What an optimal T2′ certificate looks like

Example 1: the aminoxyl radical, in 3-21G

The aminoxyl radical (H₂NO, SMILES N[O]). Its nuclei are fixed at these points, in Å:
N 0.543 0.043 0
O −0.733 −0.011 0
H3 1.033 −0.109 0.878
H4 1.033 −0.109 −0.878
We keep 13 electrons in 20 localized ROHF/3-21G orbitals of the doublet, and freeze 4 core electrons. Filled in Hartree–Fock: 1 = σ(N–O), 2 = π(N–O), 3 = σ(N–H3), 4 = σ(N–H4), 5 = s(O), 6 = pz(O). Half filled: 7 = π*(N–O). Empty: 8 = σ*(N–O), 9 = σ*(N–H3), 10 = σ*(N–H4). Outer (empty, and beyond the valence shells): 11–14 = s, px, py, pz on N; 15–18 = s, px, py, pz on O; 19 = s on H3; 20 = s on H4.

H is the Hamiltonian in these orbitals, defined by its integrals rounded to doubles, and E₀ is its lowest doublet energy, in this finite basis and not the continuum. Energies are in millihartree, measured from the Hartree–Fock energy, rounded to −129.65838 hartree. Hartree–Fock means the solution that our iterations reach, which need not be the lowest. Bounds are proved, rounding errors included, and other numbers are only computed. The bounds are rounded outwards, and the windows between them come from the printed numbers. A solve can stop short of its optimum, usually by under 0.1 millihartree, so two solves of the same program can differ slightly.

A lower bound L comes from a semidefinite program that writes H − L as a sum of squares, plus terms that vanish at this electron number and spin. The P, Q and G conditions supply the squares O†O in which O is a sum of terms a_p a_q (P), of terms a†_p a†_q (Q), or of terms a†_p a_q and a constant (G). The T2′ condition supplies (C + u)†(C + u) + (C + v)(C + v)†, whose three-body parts cancel. Here C is a sum of cubic terms a†_p a_q a_r, and u and v are sums of single annihilators. We take the state with S_z = S, and use the terms of T2′ that change S_z by ½. The dual program minimizes the energy over one- and two-electron density matrices that give the vanishing terms a zero mean and no allowed square a negative one. No real state need have these relaxed density matrices. A square's mean is a quadratic form in its coefficients, so each condition says that this form's matrix has no negative eigenvalue. To write it, we normal-order the terms with respect to Hartree–Fock, and count distinct products of spin-orbital operators as orthonormal.

An upper bound comes from a trial state, for which we try two or more choices of orbitals and starting point, suggested by a rough solve with T2′, and keep the most promising. Apart from the bound, we compute the state's second-order perturbation correction, from a random sample of its terms if there are too many to sum. After the rough solve, each solve starts near the trial state's density matrices or from an earlier solution, so a relaxed value that hardly affects the lower bound can stay too close to the trial state's.

A selected-CI trial state of about 1 million determinants in localized orbitals gives E₀ ≤ −228.7, and second-order perturbation theory would lower its energy by 0.44. P, Q and G give E₀ ≥ −281.9, so the window between the bounds is 53.2 wide. Adding T2′ gives E₀ ≥ −230.6, a window of 1.9.

Where the energy is. The pair energy of two occupied orbitals is the mean of the terms of H that move an electron from each into the empty orbitals.
pair (a selection) | in the trial state | relaxed, with P, Q and G | relaxed, with T2′ too
1,1: σ(N–O), σ(N–O) | −17.5 | −21.8 | −17.6
1,2: σ(N–O), π(N–O) | −7.1 | −8.6 | −7.2
1,4: σ(N–O), σ(N–H4) | −6.9 | −8.7 | −7.0
1,6: σ(N–O), pz(O) | −13.2 | −15.4 | −13.3
1,7: σ(N–O), π*(N–O) | −6.5 | −8.0 | −6.5
2,2: π(N–O), π(N–O) | −5.7 | −8.0 | −5.8
2,3: π(N–O), σ(N–H3) | −7.7 | −9.4 | −7.8
3,4: σ(N–H3), σ(N–H4) | −8.1 | −9.6 | −8.2
4,4: σ(N–H4), σ(N–H4) | −18.8 | −24.4 | −19.0
5,5: s(O), s(O) | −7.8 | −10.9 | −7.9
5,6: s(O), pz(O) | −11.9 | −14.6 | −12.0
6,6: pz(O), pz(O) | −9.4 | −11.6 | −9.5

Where the slack is. The certificate isn't unique, since a conserved quantity such as N̂ times an annihilator can be moved between C and u and v. We move all of those out of C, which makes its coefficients traceless. A block's weight is the sum of its squared coefficients, its rank counts its orthogonal squares that weigh over 1 millihartree, and its slack is the mean of its squares in the trial state. The slacks add up to the window, apart from rounding. With T2′, the ranks can depend on how many squares our solver starts with, and need not be what the optimum requires. With P, Q and G alone:
block | rank | weight | slack
same-spin P | 140 | 19000 | 4.34
opposite-spin P | 164 | 20000 | 6.51
same-spin Q | 7 | 430 | 0.98
opposite-spin Q | 24 | 2300 | 4.27
spin-conserving G | 157 | 35000 | 30.03
spin-flip G | 121 | 9500 | 6.93
With T2′:
block | rank | weight | slack
same-spin P | 43 | 1300 | 0.00
opposite-spin P | 52 | 3900 | 0.03
same-spin Q | 0 | under 1 | 0.00
opposite-spin Q | 3 | 320 | 0.03
spin-conserving G | 20 | 2300 | 0.26
spin-flip G | 19 | 270 | 0.00
T2′ | 44 | 41000 | 1.39

Dressed annihilators. The Hartree–Fock state is annihilated by a_s if s is empty and by a†_s if s is filled. So call a_s the leading term of s, in u if s is empty and in v if it is filled. Let Z be the Gram matrix of the T2′ squares' coefficients, and let W be its block on the leading terms. Column s of Z W⁻¹ defines a square τ_s with the coefficient 1 on the leading term of s and 0 on the other leading terms. With no repulsion, W could be f − μ on the empty orbitals and μ − f on the filled ones, for the Fock matrix f and a Fermi level μ. The table compares them, for the valence orbitals and one outer orbital of each type. It then gives, in thousandths, the trial state's mean of the leading term's square alone (n_s or 1 − n_s, for one spin), its mean of τ_s, and the mean of τ_s at the relaxed density matrices of P, Q and G, where a negative value is a violation. We start the solver with each W_ss near |f_ss − μ|. We stop it once the bound has settled, so a W_ss that hardly affects the bound can still be well off its optimal value.
orbital (a selection) | f_ss | W_ss | leading term alone | τ_s | τ_s, relaxed
1↑ σ(N–O) | −1086 | 827 | 17.9 | 0.13 | −5.7
1↓ σ(N–O) | −1058 | 660 | 16.8 | 0.18 | −6.9
2↑ π(N–O) | −611 | 373 | 8.2 | 0.13 | −4.3
2↓ π(N–O) | −479 | 167 | 44.0 | 0.56 | −11.7
3↑ σ(N–H3) | −870 | 660 | 12.6 | 0.09 | −6.2
3↓ σ(N–H3) | −855 | 525 | 13.5 | 0.15 | −6.9
4↑ σ(N–H4) | −870 | 660 | 12.6 | 0.09 | −6.2
4↓ σ(N–H4) | −855 | 525 | 13.5 | 0.15 | −6.9
5↑ s(O) | −1028 | 752 | 7.2 | 0.09 | −2.9
5↓ s(O) | −910 | 521 | 7.4 | 0.16 | −4.3
6↑ pz(O) | −522 | 267 | 9.5 | 0.20 | −1.5
6↓ pz(O) | −489 | 88 | 10.8 | 0.56 | 10.8
7↑ π*(N–O) | −454 | 174 | 9.3 | 0.17 | 3.3
7↓ π*(N–O) | 222 | 30 | 40.2 | 1.04 | −5.1
8↑ σ*(N–O) | 629 | 255 | 21.6 | 0.26 | −8.9
8↓ σ*(N–O) | 663 | 431 | 18.0 | 0.15 | −6.3
9↑ σ*(N–H3) | 577 | 260 | 12.9 | 0.25 | −3.8
9↓ σ*(N–H3) | 585 | 411 | 12.4 | 0.12 | −4.1
10↑ σ*(N–H4) | 577 | 260 | 12.9 | 0.24 | −3.8
10↓ σ*(N–H4) | 585 | 411 | 12.4 | 0.12 | −4.1
11↑ outer s(N) | 2376 | 1983 | 1.1 | 0.02 | −0.4
12↑ outer px(N) | 1255 | 918 | 1.8 | 0.03 | −0.5
15↑ outer s(O) | 2978 | 2553 | 2.7 | 0.01 | −0.5
16↑ outer px(O) | 1977 | 1592 | 2.1 | 0.02 | −0.5
19↑ outer s(H3) | 1003 | 722 | 1.1 | 0.04 | 0.1

Off the diagonal, for spin up:
orbitals (a selection) | f_st | W_st
1,5 (occupied) | −344 | 295
3,4 (occupied) | −172 | 151
1,3 (occupied) | −152 | 128
2,7 (occupied) | 119 | −78
10,20 (empty) | 380 | 313
15,16 (empty) | 297 | 286
8,12 (empty) | 232 | 174
8,15 (empty) | 215 | 192

Double excitations. If the state has the amplitude t on the excitation i↑ j↓ → a↑ b↓, then to first order τ_a needs the term −t a†_b↓ a_j↓ a_i↑ and τ_i the term t a†_j↓ a_b↓ a_a↑, in order to vanish on it. First-order perturbation theory with the diagonal of f gives t = −(ai|bj)/Δ, where Δ = f_aa + f_bb − f_ii − f_jj. The trial state's counterpart is ⟨a†_a↑ a†_b↓ a_j↓ a_i↑⟩.
i,j → a,b (a selection) | (ai|bj) | Δ | first-order t | trial state | coefficient in τ_a | in τ_i
1,1 → 8,8: σ(N–O), σ(N–O) → σ*(N–O), σ*(N–O) | 203 | 3436 | −0.059 | −0.069 | 0.071 | −0.070
1,2 → 8,7: σ(N–O), π(N–O) → σ*(N–O), π*(N–O) | 124 | 2416 | −0.051 | −0.073 | 0.071 | −0.060
1,6 → 8,18: σ(N–O), pz(O) → σ*(N–O), outer pz(O) | 92 | 4071 | −0.023 | −0.021 | 0.023 | −0.022
2,2 → 13,7: π(N–O), π(N–O) → outer py(N), π*(N–O) | −48 | 2647 | 0.018 | 0.023 | −0.018 | 0.024
2,2 → 13,13: π(N–O), π(N–O) → outer py(N), outer py(N) | 110 | 3798 | −0.029 | −0.030 | 0.035 | −0.029
2,4 → 13,10: π(N–O), σ(N–H4) → outer py(N), σ*(N–H4) | −73 | 3386 | 0.022 | 0.023 | −0.023 | 0.020
3,2 → 9,7: σ(N–H3), π(N–O) → σ*(N–H3), π*(N–O) | 40 | 2148 | −0.019 | −0.021 | 0.011 | −0.017
4,4 → 10,10: σ(N–H4), σ(N–H4) → σ*(N–H4), σ*(N–H4) | 168 | 2887 | −0.058 | −0.077 | 0.061 | −0.071
4,4 → 20,20: σ(N–H4), σ(N–H4) → outer s(H4), outer s(H4) | 79 | 3733 | −0.021 | −0.023 | 0.018 | −0.020
5,2 → 8,7: s(O), π(N–O) → σ*(N–O), π*(N–O) | −19 | 2358 | 0.008 | 0.033 | −0.038 | 0.021
5,5 → 8,8: s(O), s(O) → σ*(N–O), σ*(N–O) | 59 | 3230 | −0.018 | −0.026 | 0.028 | −0.032
6,1 → 18,8: pz(O), σ(N–O) → outer pz(O), σ*(N–O) | 92 | 4093 | −0.022 | −0.021 | 0.021 | −0.012
6,2 → 10,7: pz(O), π(N–O) → σ*(N–H4), π*(N–O) | −23 | 1800 | 0.013 | 0.024 | −0.021 | 0.022
6,6 → 18,18: pz(O), pz(O) → outer pz(O), outer pz(O) | 170 | 4728 | −0.036 | −0.040 | 0.041 | −0.025
7,1 → 17,8: π*(N–O), σ(N–O) → outer py(O), σ*(N–O) | −93 | 3931 | 0.024 | 0.022 | −0.022 | 0.023
7,2 → 13,7: π*(N–O), π(N–O) → outer py(N), π*(N–O) | −36 | 2490 | 0.014 | 0.022 | −0.019 | 0.019
7,2 → 17,7: π*(N–O), π(N–O) → outer py(O), π*(N–O) | −75 | 2911 | 0.026 | 0.028 | −0.024 | 0.024
7,6 → 17,18: π*(N–O), pz(O) → outer py(O), outer pz(O) | −124 | 4566 | 0.027 | 0.027 | −0.029 | 0.025

Other terms. These are the largest coefficients of a†_p↓ a_q↓ a_r↑ in some of the τ_s for spin up. Before each we give the integral (sr|pq), to which its product with a†_s contributes.

τ_2, led by π(N–O):
p,q,r | (sr|pq) | coefficient
13,7,13: outer py(N), π*(N–O), outer py(N) | 62 | −0.15
2,7,2: π(N–O), π*(N–O), π(N–O) | 72 | −0.11
11,7,11: outer s(N), π*(N–O), outer s(N) | 18 | −0.10
2,7,7: π(N–O), π*(N–O), π*(N–O) | 132 | −0.09
3,7,3: σ(N–H3), π*(N–O), σ(N–H3) | 23 | −0.06
4,7,4: σ(N–H4), π*(N–O), σ(N–H4) | 23 | −0.06
6,6,7: pz(O), pz(O), π*(N–O) | −149 | 0.06
13,13,2: outer py(N), outer py(N), π(N–O) | 582 | −0.06

τ_7, led by π*(N–O):
p,q,r | (sr|pq) | coefficient
5,7,5: s(O), π*(N–O), s(O) | 118 | −0.15
15,7,15: outer s(O), π*(N–O), outer s(O) | 44 | −0.13
17,7,17: outer py(O), π*(N–O), outer py(O) | 151 | −0.13
15,17,5: outer s(O), outer py(O), s(O) | −104 | 0.11
5,5,7: s(O), s(O), π*(N–O) | 684 | −0.09
18,7,18: outer pz(O), π*(N–O), outer pz(O) | 17 | −0.08
5,2,5: s(O), π(N–O), s(O) | −52 | 0.08
6,7,6: pz(O), π*(N–O), pz(O) | 33 | −0.07

τ_8, led by σ*(N–O):
p,q,r | (sr|pq) | coefficient
5,5,5: s(O), s(O), s(O) | 67 | 0.14
1,1,8: σ(N–O), σ(N–O), σ*(N–O) | 756 | 0.10
7,2,16: π*(N–O), π(N–O), outer px(O) | −53 | 0.10
5,5,1: s(O), s(O), σ(N–O) | −178 | −0.09
6,6,1: pz(O), pz(O), σ(N–O) | −171 | −0.09
8,8,8: σ*(N–O), σ*(N–O), σ*(N–O) | 759 | 0.08
16,8,8: outer px(O), σ*(N–O), σ*(N–O) | 125 | 0.08
8,1,16: σ*(N–O), σ(N–O), outer px(O) | −92 | 0.07

How the squares rebuild H. The term a†_s↑ a†_p↓ a_q↓ a_r↑ has the coefficient (sr|pq) in H. The T2′ squares supply it through products of a cubic term with a single operator from u or v, which can carry any of the four indices, and through products of two cubic terms. Up to rounding, the parts in each row add up to the integral.
integral (a selection) | value | single s | single r | single p | single q | two cubic terms | P | Q and G
(1,8|1,8) | 203 | 54 | 21 | 46 | 34 | 17 | 1 | 30
(1,8|2,7) | 124 | 44 | 17 | 14 | 3 | 25 | 0 | 22
(2,7|2,7) | 132 | 40 | 2 | 41 | 0 | 35 | 0 | 13
(5,6|5,6) | 136 | 29 | 13 | 32 | 7 | 4 | 0 | 50
(5,6|15,18) | 113 | 40 | 25 | 5 | 23 | 19 | 0 | 0
(5,7|5,7) | 118 | 53 | 2 | 47 | 6 | 5 | 0 | 5
(5,15|7,17) | −114 | −12 | −48 | −1 | −33 | 0 | −1 | −19
(6,18|6,18) | 170 | 7 | 61 | 2 | 67 | −3 | 1 | 35
(6,18|7,17) | −124 | −7 | −45 | −1 | −47 | −2 | 0 | −23
(7,17|7,17) | 151 | 8 | 56 | 1 | 63 | 1 | 2 | 20

Example 2: H₂N···H···BeH with H1 1.71 Å from N and 1.32 Å from Be (doublet), in cc-pVDZ

The definitions and methods carry over from above, with every symbol now referring to this example.

The reacting complex H₂N···H···BeH, with H1 1.71 Å from N and 1.32 Å from Be, in a straight line. Its nuclei are fixed at these points, in Å:
H1 0.544 0.051 0
N −1.165 0.107 0
H3 −1.489 −0.396 0.817
H4 −1.489 −0.396 −0.817
Be 1.863 0.007 0
H6 3.142 −0.035 0
We keep 11 electrons in 46 localized ROHF/cc-pVDZ orbitals of the doublet, and freeze 4 core electrons. Filled in Hartree–Fock: 1 = σ(H1–Be), 2 = sp(N), 3 = σ(N–H3), 4 = σ(N–H4), 5 = σ(Be–H6). Half filled: 6 = p(N). Empty: 7 = σ*(H1–Be), 8 = σ*(N–H3), 9 = σ*(N–H4), 10 = pz(Be), 11 = p(Be), 12 = σ*(Be–H6). Outer (empty, and beyond the valence shells): 13–16 = s, px, py, pz on H1; 17–25 = s, px, py, pz, dxy, dyz, dz², dxz, dx²−y² on N; 26–29 = s, px, py, pz on H3; 30–33 = s, px, py, pz on H4; 34–42 = s, px, py, pz, dxy, dyz, dz², dxz, dx²−y² on Be; 43–46 = s, px, py, pz on H6.

Energies are in millihartree, measured from the Hartree–Fock energy, rounded to −71.30083 hartree.

A selected-CI trial state of about 1 million determinants in localized orbitals gives E₀ ≤ −245.5, and second-order perturbation theory would lower its energy by 2.6. P, Q and G give E₀ ≥ −295.6, so the window between the bounds is 50.1 wide. Adding T2′ gives E₀ ≥ −250.0, a window of 4.5.

Where the energy is.
pair (a selection) | in the trial state | relaxed, with P, Q and G | relaxed, with T2′ too
1,1: σ(H1–Be), σ(H1–Be) | −26.3 | −29.2 | −26.7
1,2: σ(H1–Be), sp(N) | −2.4 | −3.7 | −2.7
1,3: σ(H1–Be), σ(N–H3) | −1.2 | −1.7 | −1.3
1,5: σ(H1–Be), σ(Be–H6) | −3.8 | −5.0 | −4.1
1,6: σ(H1–Be), p(N) | −3.0 | −4.2 | −3.2
2,2: sp(N), sp(N) | −18.9 | −25.6 | −19.3
2,4: sp(N), σ(N–H4) | −14.3 | −15.2 | −14.8
2,6: sp(N), p(N) | −11.9 | −14.2 | −12.3
3,4: σ(N–H3), σ(N–H4) | −13.1 | −15.6 | −13.6
4,4: σ(N–H4), σ(N–H4) | −25.6 | −32.8 | −26.0
4,6: σ(N–H4), p(N) | −10.7 | −13.6 | −11.1
5,5: σ(Be–H6), σ(Be–H6) | −30.1 | −32.1 | −30.7

Where the slack is. With P, Q and G alone:
block | rank | weight | slack
same-spin P | 1394 | 110000 | 5.73
opposite-spin P | 1537 | 130000 | 10.55
same-spin Q | 0 | under 1 | 0.00
opposite-spin Q | 9 | 1000 | 2.38
spin-conserving G | 384 | 79000 | 24.90
spin-flip G | 300 | 26000 | 6.40
With T2′:
block | rank | weight | slack
same-spin P | 312 | 15000 | 0.01
opposite-spin P | 330 | 26000 | 0.08
same-spin Q | 0 | under 1 | 0.00
opposite-spin Q | 0 | under 1 | 0.00
spin-conserving G | 86 | 3100 | 0.36
spin-flip G | 84 | 730 | 0.00
T2′ | 102 | 110000 | 3.92

Dressed annihilators. Here W is nearly singular, so in forming the τ_s we don't count the leading terms of 10↑, 11↑ and 6↓.
orbital (a selection) | f_ss | W_ss | leading term alone | τ_s | τ_s, relaxed
1↑ σ(H1–Be) | −500 | 258 | 20.4 | 0.41 | −7.2
1↓ σ(H1–Be) | −463 | 168 | 28.8 | 0.84 | −9.2
2↑ sp(N) | −607 | 321 | 15.7 | 0.51 | −4.2
2↓ sp(N) | −536 | 150 | 19.1 | 0.98 | 22.6
3↑ σ(N–H3) | −821 | 534 | 16.9 | 0.31 | −7.0
3↓ σ(N–H3) | −775 | 399 | 18.9 | 0.36 | −6.8
4↑ σ(N–H4) | −821 | 534 | 16.9 | 0.31 | −7.0
4↓ σ(N–H4) | −775 | 399 | 18.9 | 0.36 | −6.8
5↑ σ(Be–H6) | −465 | 241 | 20.0 | 0.29 | −4.6
5↓ σ(Be–H6) | −464 | 161 | 20.9 | 0.39 | −3.6
6↑ p(N) | −447 | 154 | 18.7 | 0.61 | 3.1
6↓ p(N) | 189 | 28 | 15.5 | – | –
7↑ σ*(H1–Be) | 656 | 434 | 9.4 | 0.19 | −3.1
7↓ σ*(H1–Be) | 674 | 523 | 8.0 | 0.12 | −1.3
8↑ σ*(N–H3) | 589 | 373 | 13.5 | 0.21 | −1.9
8↓ σ*(N–H3) | 615 | 484 | 12.7 | 0.16 | −1.7
9↑ σ*(N–H4) | 589 | 373 | 13.5 | 0.21 | −1.9
9↓ σ*(N–H4) | 615 | 484 | 12.7 | 0.16 | −1.7
10↑ pz(Be) | 128 | 10 | 5.2 | – | –
10↓ pz(Be) | 131 | 88 | 5.1 | 0.14 | 0.7
11↑ p(Be) | 129 | 13 | 5.6 | – | –
11↓ p(Be) | 133 | 92 | 5.3 | 0.23 | 0.2
12↑ σ*(Be–H6) | 653 | 426 | 7.3 | 0.12 | −1.0
12↓ σ*(Be–H6) | 656 | 503 | 6.8 | 0.08 | −0.4
13↑ outer s(H1) | 842 | 681 | 1.7 | 0.05 | −0.3
14↑ outer px(H1) | 2257 | 1892 | 1.6 | 0.04 | −0.4
17↑ outer s(N) | 1578 | 1324 | 2.4 | 0.05 | −0.4
18↑ outer px(N) | 1226 | 994 | 4.9 | 0.08 | −0.5
21↑ outer dxy(N) | 2263 | 1988 | 2.9 | 0.05 | −1.2
34↑ outer s(Be) | 357 | 250 | 1.3 | 0.09 | 0.1
35↑ outer px(Be) | 367 | 273 | 1.5 | 0.10 | 0.1
38↑ outer dxy(Be) | 797 | 624 | 2.4 | 0.05 | −0.5

Off the diagonal, for spin up:
orbitals (a selection) | f_st | W_st
2,3 (occupied) | −187 | 163
3,4 (occupied) | −179 | 154
1,6 (occupied) | −85 | 61
1,2 (occupied) | −79 | 66
40,42 (empty) | −484 | −427
9,30 (empty) | 337 | 270
23,28 (empty) | −330 | −315
41,46 (empty) | −325 | −302

Double excitations.
i,j → a,b (a selection) | (ai|bj) | Δ | first-order t | trial state | coefficient in τ_a | in τ_i
1,1 → 7,7: σ(H1–Be), σ(H1–Be) → σ*(H1–Be), σ*(H1–Be) | 124 | 2293 | −0.054 | −0.073 | 0.083 | −0.061
1,1 → 10,10: σ(H1–Be), σ(H1–Be) → pz(Be), pz(Be) | 27 | 1222 | −0.022 | −0.029 | – | −0.031
1,1 → 11,11: σ(H1–Be), σ(H1–Be) → p(Be), p(Be) | 27 | 1225 | −0.022 | −0.029 | – | −0.031
1,1 → 16,16: σ(H1–Be), σ(H1–Be) → outer pz(H1), outer pz(H1) | 93 | 4580 | −0.020 | −0.024 | 0.029 | −0.014
1,5 → 10,10: σ(H1–Be), σ(Be–H6) → pz(Be), pz(Be) | 14 | 1223 | −0.011 | −0.021 | – | −0.017
2,2 → 8,8: sp(N), sp(N) → σ*(N–H3), σ*(N–H3) | 37 | 2347 | −0.016 | −0.022 | 0.024 | −0.029
2,2 → 17,19: sp(N), sp(N) → outer s(N), outer py(N) | 63 | 3799 | −0.017 | −0.021 | 0.021 | −0.010
2,2 → 19,19: sp(N), sp(N) → outer py(N), outer py(N) | 80 | 3266 | −0.024 | −0.031 | 0.032 | −0.020
3,4 → 8,9: σ(N–H3), σ(N–H4) → σ*(N–H3), σ*(N–H4) | 57 | 2800 | −0.020 | −0.021 | 0.020 | −0.018
4,4 → 9,9: σ(N–H4), σ(N–H4) → σ*(N–H4), σ*(N–H4) | 166 | 2800 | −0.059 | −0.077 | 0.075 | −0.069
5,5 → 10,10: σ(Be–H6), σ(Be–H6) → pz(Be), pz(Be) | 28 | 1188 | −0.024 | −0.031 | – | −0.034
5,5 → 11,11: σ(Be–H6), σ(Be–H6) → p(Be), p(Be) | 28 | 1191 | −0.024 | −0.031 | – | −0.034
5,5 → 12,12: σ(Be–H6), σ(Be–H6) → σ*(Be–H6), σ*(Be–H6) | 123 | 2238 | −0.055 | −0.075 | 0.066 | −0.074
5,5 → 46,46: σ(Be–H6), σ(Be–H6) → outer pz(H6), outer pz(H6) | 97 | 4527 | −0.021 | −0.026 | 0.030 | −0.021
6,1 → 7,6: p(N), σ(H1–Be) → σ*(H1–Be), p(N) | −18 | 1755 | 0.010 | 0.027 | −0.019 | 0.016
6,2 → 18,19: p(N), sp(N) → outer px(N), outer py(N) | 55 | 3287 | −0.017 | −0.019 | 0.021 | −0.014
6,3 → 18,8: p(N), σ(N–H3) → outer px(N), σ*(N–H3) | −66 | 3063 | 0.022 | 0.023 | −0.025 | 0.016
6,4 → 9,6: p(N), σ(N–H4) → σ*(N–H4), p(N) | 27 | 2000 | −0.013 | −0.028 | 0.028 | −0.026

Other terms.

τ_2, led by sp(N):
p,q,r | (sr|pq) | coefficient
2,2,2: sp(N), sp(N), sp(N) | 758 | −0.17
19,19,2: outer py(N), outer py(N), sp(N) | 539 | −0.14
6,21,2: p(N), outer dxy(N), sp(N) | 63 | −0.12
17,19,2: outer s(N), outer py(N), sp(N) | 117 | −0.12
2,6,6: sp(N), p(N), p(N) | 71 | −0.11
6,25,2: p(N), outer dx²−y²(N), sp(N) | 58 | −0.11
45,45,2: outer py(H6), outer py(H6), sp(N) | 126 | 0.10
21,21,2: outer dxy(N), outer dxy(N), sp(N) | 651 | −0.10

τ_5, led by σ(Be–H6):
p,q,r | (sr|pq) | coefficient
5,5,5: σ(Be–H6), σ(Be–H6), σ(Be–H6) | 572 | −0.24
46,46,5: outer pz(H6), outer pz(H6), σ(Be–H6) | 617 | −0.19
45,45,5: outer py(H6), outer py(H6), σ(Be–H6) | 617 | −0.18
44,44,5: outer px(H6), outer px(H6), σ(Be–H6) | 626 | −0.17
12,12,5: σ*(Be–H6), σ*(Be–H6), σ(Be–H6) | 530 | −0.17
11,38,5: p(Be), outer dxy(Be), σ(Be–H6) | 65 | −0.15
10,41,5: pz(Be), outer dxz(Be), σ(Be–H6) | 65 | −0.15
38,45,5: outer dxy(Be), outer py(H6), σ(Be–H6) | 27 | −0.12

τ_6, led by p(N):
p,q,r | (sr|pq) | coefficient
45,45,6: outer py(H6), outer py(H6), p(N) | 134 | 0.18
46,46,6: outer pz(H6), outer pz(H6), p(N) | 134 | 0.18
18,18,6: outer px(N), outer px(N), p(N) | 521 | −0.17
7,1,14: σ*(H1–Be), σ(H1–Be), outer px(H1) | −23 | 0.16
5,5,6: σ(Be–H6), σ(Be–H6), p(N) | 143 | 0.16
46,6,46: outer pz(H6), p(N), outer pz(H6) | 0 | 0.15
45,6,45: outer py(H6), p(N), outer py(H6) | 0 | 0.15
21,21,6: outer dxy(N), outer dxy(N), p(N) | 625 | −0.15

How the squares rebuild H.
integral (a selection) | value | single s | single r | single p | single q | two cubic terms | P | Q and G
(1,7|1,7) | 124 | 15 | 34 | 11 | 39 | 12 | 10 | 3
(2,6|2,6) | 71 | 34 | 3 | 19 | 5 | 6 | 1 | 3
(2,6|17,18) | 52 | 21 | 5 | 4 | 5 | 10 | 2 | 5
(2,19|6,18) | 55 | 3 | 16 | 0 | 20 | 8 | 1 | 7
(3,8|3,8) | 166 | 34 | 33 | 25 | 41 | 18 | 6 | 9
(3,8|6,18) | −66 | −13 | −11 | −1 | −24 | −11 | 0 | −7
(6,18|6,18) | 94 | 4 | 33 | 1 | 37 | 7 | 6 | 7
(6,21|17,19) | 53 | 6 | 37 | 1 | −1 | 3 | 0 | 7
(6,25|6,25) | 90 | 3 | 41 | 0 | 33 | 2 | 7 | 5
(9,32|9,32) | 80 | −2 | 37 | −1 | 37 | −3 | 11 | 0
(9,33|9,33) | 95 | −1 | 43 | −1 | 42 | −3 | 15 | 0